Sum-rule bounds on the π polarizability of NH₂CHCHCHCHCHO

C₅H₇NO is the planar all-trans zigzag NH₂–CH–CH–CH–CH–CH–O, numbered 1 to 7 in that order. Its chain bonds lie in the yz plane at ±30° to +y, with the even atoms towards +z, and all its angles are 120°. It has N1–C2 = 1.36, C2–C3 = 1.37, C3–C4 = 1.44, C4–C5 = 1.37, C5–C6 = 1.46, C6–O7 = 1.22, N–H = 1.01 and C–H = 1.09 Å. Ĥ is the Coulomb Hamiltonian of 8 π electrons (44 more are frozen) in 7 orbitals: π₁² π₂² π₃² π₄² of Hartree–Fock (RHF) in cc-pVDZ, and the 3 virtual π combinations closest to the STO-3G space. Its rounded integrals define a finite-basis problem, not the continuum one. Energies are in Eh, with totals counted from E(RHF) = −322.706 Eh. The Fock levels are π₁ −0.530 (49% on N1), π₂ −0.507 (46% on O7), π₃ −0.411 (32% on C4), π₄ −0.279, π₅ 0.169 (28% on C4), π₆ 0.308 (29% on C6) and π₇ 0.408 (27% each on C4 and C5). Percentages are uncertified weights of orbitals on atoms and, below, of vectors in excitations i → a of the RHF determinant (only the largest are listed).

ψ is the lowest of 490 ¹A′ states (in Cs). An excited state n, at ω above it, has strength s = |⟨n|Y|ψ⟩|², where Y sums the electrons' coordinates. Bound α_yy = 2Σs/ω, and likewise α_zz, in atomic units, from the sums m_k = Σsωᵏ, which are expectation values in ψ, and a sharp floor under ω. Bounds are rounded outwards. Widths are taken from the printed bounds; other table entries, intermediate steps and diagnostics use unrounded values.

Y takes ψ into 489 excited ¹A′ states, as 78% π₄ → π₅ and 4.4% π₃ → π₆. The lowest (84% π₄ → π₅) has ω ≥ Δ = 0.282. Both ψ and Δ come from an untimed diagonalization, and are then verified. The sums are m₀ = 9.27775, m₁ = 2.86826, m₂ = 0.949265 and m₃ = 0.353580. Putting every ω at Δ gives Unsöld's α_yy ≤ 2m₀/Δ = 18.555/0.282 ≈ 65.8. The mean is a₁ = m₁/m₀ = 0.30915, so by convexity α_yy ≥ 18.555/0.30915 ≈ 60.0. With the variance b₁² = m₂/m₀ − a₁² ≈ 0.006740, the worst case is a 2×2 matrix with elements a₁, b₁ and a* that has one level at Δ. That needs a* = 0.282 + 0.006740/(0.30915 − 0.282) ≈ 0.530, so α_yy ≤ 18.555/(0.30915 − 0.006740/0.5302) ≈ 62.6. From m₃ the true element is a₂ ≈ 0.6522, and 18.555/(0.30915 − 0.006740/0.6522) ≈ 62.09 is a lower bound again. In general the sums through m_2k fix k Lanczos steps, and α_yy = 2m₀/(a₁ − b₁²/(a₂ − b₂²/…)). As the derivatives of 1/ω alternate in sign, this is too low when cut off after a_k (Gauss), and too high when closed by the a* that puts a pole at Δ (Radau):
k | a_k | b_k | a* | α_yy ≥ | ≤ | width/middle
1 | 0.3092 | 0.08209 | 0.5302 | 60.0 | 62.6 | 4.2%
2 | 0.6522 | 0.2643 | 0.8547 | 62.09 | 62.41 | 0.51%
3 | 1.037 | 0.3071 | 0.7996 | 62.344 | 62.381 | 0.059%
4 | 1.201 | 0.4202 | 0.7223 | 62.3671 | 62.3737 | 0.011%

The 4 steps take 2 ms. At k = 2, Gauss puts the rounded strengths 8.823 at 0.291 and 0.455 at 0.671, and Radau 8.191 at 0.282, 1.049 at 0.495 and 0.038 at 1.039. The uncertified spectrum's main lines are 7.88 at 0.282 (84% π₄ → π₅), 0.363 at 0.306 (21% π₄² → π₅²) and 0.521 at 0.487 (35% π₃ → π₆). Radau's pole at Δ gives 93% of its bound, and the real level 90% of α_yy. The upper side has 11% of the unrounded slack. The oscillator strengths sum to 2m₁ = 5.74, against 8 active electrons.

Z takes ψ into 489 excited ¹A′ states, as 16% π₁ → π₇, 15% π₂ → π₆ and 13% π₃ → π₇. The lowest (84% π₄ → π₅) has ω ≥ Δ = 0.282. Here m₀ = 1.720, so α_zz ≤ 3.440/0.282 ≈ 12.2, and then:
k | a_k | b_k | a* | α_zz ≥ | ≤ | width/middle
1 | 0.5566 | 0.1289 | 0.3426 | 6.18 | 6.78 | 9.3%
2 | 0.5966 | 0.2942 | 0.6226 | 6.50 | 6.62 | 1.8%
3 | 0.9484 | 0.3738 | 0.7109 | 6.569 | 6.591 | 0.33%
4 | 1.062 | 0.4586 | 0.8804 | 6.5818 | 6.5865 | 0.071%

By each table's last row, the difference α_yy − α_zz lies in [55.7806, 55.7919], and its sign is settled at k = 1. At a frequency ν < 0.282, 2/ω becomes 1/(ω − ν) + 1/(ω + ν). At k = 4, the ν² coefficient of α_yy lies in [744.3, 745.5], and α_yy(ν) in:
ν | k = 1 | k = 2 | k = 4
0.085 | [64.9, 68.6] | [67.80, 68.34] | [68.269, 68.287]
0.17 | [86.0, 96.8] | [93.8, 96.2] | [95.79, 95.94]
0.25 | [173, 282] | [235, 278] | [269.4, 275.1]

Changing C2–C3 from 1.37 Å, with new orbitals:
C2–C3 | Δ | m₀ | a₁ | b₁ | α_yy at k = 1 | at k = 4
1.20 Å | 0.308 | 8.185 | 0.3428 | 0.0848 | [47.7, 49.8] | [49.5399, 49.5461]
1.50 Å | 0.255 | 10.21 | 0.2857 | 0.0873 | [71.4, 75.5] | [75.118, 75.132]
1.60 Å | 0.230 | 11.04 | 0.2680 | 0.0931 | [82.3, 88.7] | [87.944, 87.980]

So α_yy rises at each step from 1.20 Å to 1.60 Å.